Consistent marginals for the spin-1 Ising chain with single-ion anisotropy and off-diagonal exchange

Each site n ∈ ℤ has a spin Sₙ of length 1 (ħ = 1), and

H = Σₙ [−SˣₙSˣₙ₊₁ + (Sᶻₙ)² + SᶻₙSˣₙ₊₁ + SˣₙSᶻₙ₊₁].

Bound the ground-state energy per site, e, by requiring a cluster's density matrix to look translation invariant.

Gaps and percentages come from the printed, rounded numbers, unless stated otherwise.

On S₁S₂S₃, sharing each term equally among its copies gives

K = −(1/2) (Sˣ₁Sˣ₂ + Sˣ₂Sˣ₃) + (1/3) [(Sᶻ₁)² + (Sᶻ₂)² + (Sᶻ₃)²] + (1/2) (Sᶻ₁Sˣ₂ + Sˣ₁Sᶻ₂ + Sᶻ₂Sˣ₃ + Sˣ₂Sᶻ₃),

whose translates add up to H. The lowest of the 27 levels of K is −1.06222. So e ≥ −1.0623 (bounds are verified and rounded outwards). Averaged over translations, the true state has the same reduced density matrix (marginal) on S₁S₂ and S₂S₃, and minimizing ⟨K⟩ under that condition raises the bound to −1.0443. To see what matters, each row below requires one more operator to have the same mean on all its copies in the cluster. Each was picked for its gain and simplicity, from up to 13 tried at that step.

operator | copies' means in the previous optimal density matrix | e ≥ | part of the full gain so far | lost if only this row is dropped (from unrounded values)
(Sᶻₙ)² | 0.49, 0.60, 0.49 | −1.0513 | 61% | 7%
SᶻₙSˣₙ₊₁ | −0.423, −0.407 | −1.0511 | 62% | 18%
(Sˣₙ)² | 0.884, 0.881, 0.881 | −1.0510 | 63% | 15%
(Sᶻₙ)²(Sˣₙ₊₁)² | 0.495, 0.500 | −1.0503 | 67% | 16%
SˣₙSˣₙ₊₁ | 0.768, 0.764 | −1.0486 | 76% | 2%
SᶻₙSˣₙ₊₁ + SˣₙSᶻₙ₊₁ | −0.821, −0.828 | −1.0483 | 78% | 4%
SᶻₙSᶻₙ₊₁ | 0.134, 0.141 | −1.0479 | 80% | 2%

The multipliers of these conditions add terms that cancel between translates. Rounded, they give the certificate

K′ = 0.028 Sˣ₁Sˣ₂ − 1.028 Sˣ₂Sˣ₃ + 0.791 (Sᶻ₁)² + 0.166 (Sᶻ₂)² + 0.043 (Sᶻ₃)² + 0.782 (Sᶻ₁Sˣ₂ + Sˣ₁Sᶻ₂) + 0.218 (Sᶻ₂Sˣ₃ + Sˣ₂Sᶻ₃) − 0.714 Sᶻ₁Sˣ₂ + 0.714 Sᶻ₂Sˣ₃ + 0.066 (Sˣ₁)² − 0.772 (Sˣ₂)² + 0.706 (Sˣ₃)² − 0.745 (Sᶻ₁)²(Sˣ₂)² + 0.745 (Sᶻ₂)²(Sˣ₃)² − 0.153 Sᶻ₁Sᶻ₂ + 0.153 Sᶻ₂Sᶻ₃.

The lowest of the 27 levels of K′ is −1.0480. So e ≥ −1.0480. The last row's −1.0479 uses the multipliers before rounding, and the full −1.0443 uses all the conditions, in separate certificates.

Matrix-product states of bond dimension χ give e ≤ −1.0385 (χ = 2) and −1.0388 (χ = 4 to 32). The best product state found has −1.0253, so the correlation energy is about 0.0135. The table's three lower bounds impose no condition, equal means for the terms of H, and equal marginals. The gap from the third to −1.0388 is given relative to the correlation energy.

cluster | states | no condition | terms of H | marginals | gap | time
S₁S₂ | 9 | −1.123 | −1.123 | −1.123 | 624% | 0.3 s
S₁S₂S₃ | 27 | −1.0623 | −1.0513 | −1.0443 | 41% | 0.02 s
S₁…S₄ | 81 | −1.053 | −1.04301 | −1.0401 | 9.6% | 0.1 s

Hence −1.0401 ≤ e ≤ −1.0388. The lower bound comes from the marginals on S₁…S₄, by a separate certificate that is not printed. On S₁…S₄, operators outside H close 69% of the gap left at −1.04301.

uncertified mean | optimum on 3 spins | on 4 | trial state
SˣₙSˣₙ₊₁ | 0.773 | 0.776 | 0.778
(Sᶻₙ)² | 0.540 | 0.549 | 0.551
SᶻₙSˣₙ₊₁ + SˣₙSᶻₙ₊₁ | −0.811 | −0.813 | −0.812
SᶻₙSˣₙ₊₁ | −0.405 | −0.407 | −0.406
(Sˣₙ)² | 0.885 | 0.886 | 0.887
(Sᶻₙ)²(Sˣₙ₊₁)² | 0.493 | 0.498 | 0.499
SᶻₙSᶻₙ₊₁ | 0.146 | 0.151 | 0.154

The optimum has entropy under 0.01 bits on S₁S₂S₃ but 1.04 on S₁S₂, a drop that no translation-invariant state can have. On S₁…S₄ the drop is 1.0 bits.

With coefficient g on O = SᶻₙSˣₙ₊₁ + SˣₙSᶻₙ₊₁, equal marginals within S₁…S₄ and freshly optimized trial states with χ ≤ 16 give:

g | e ≥ | e ≤ | product state | gap | ⟨O⟩ at the optimum | in the trial state
0.25 | −0.6018 | −0.5982 | −0.5972 | 360% | −0.269 | −0.274
0.5 | −0.7000 | −0.6977 | −0.6959 | 128% | −0.509 | −0.513
1 | −1.0401 | −1.0388 | −1.0253 | 9.6% | −0.813 | −0.812
1.5 | −1.4855 | −1.4822 | −1.4430 | 8.4% | −0.951 | −0.944
2 | −1.9804 | −1.9712 | −1.8973 | 12% | −1.022 | −1.005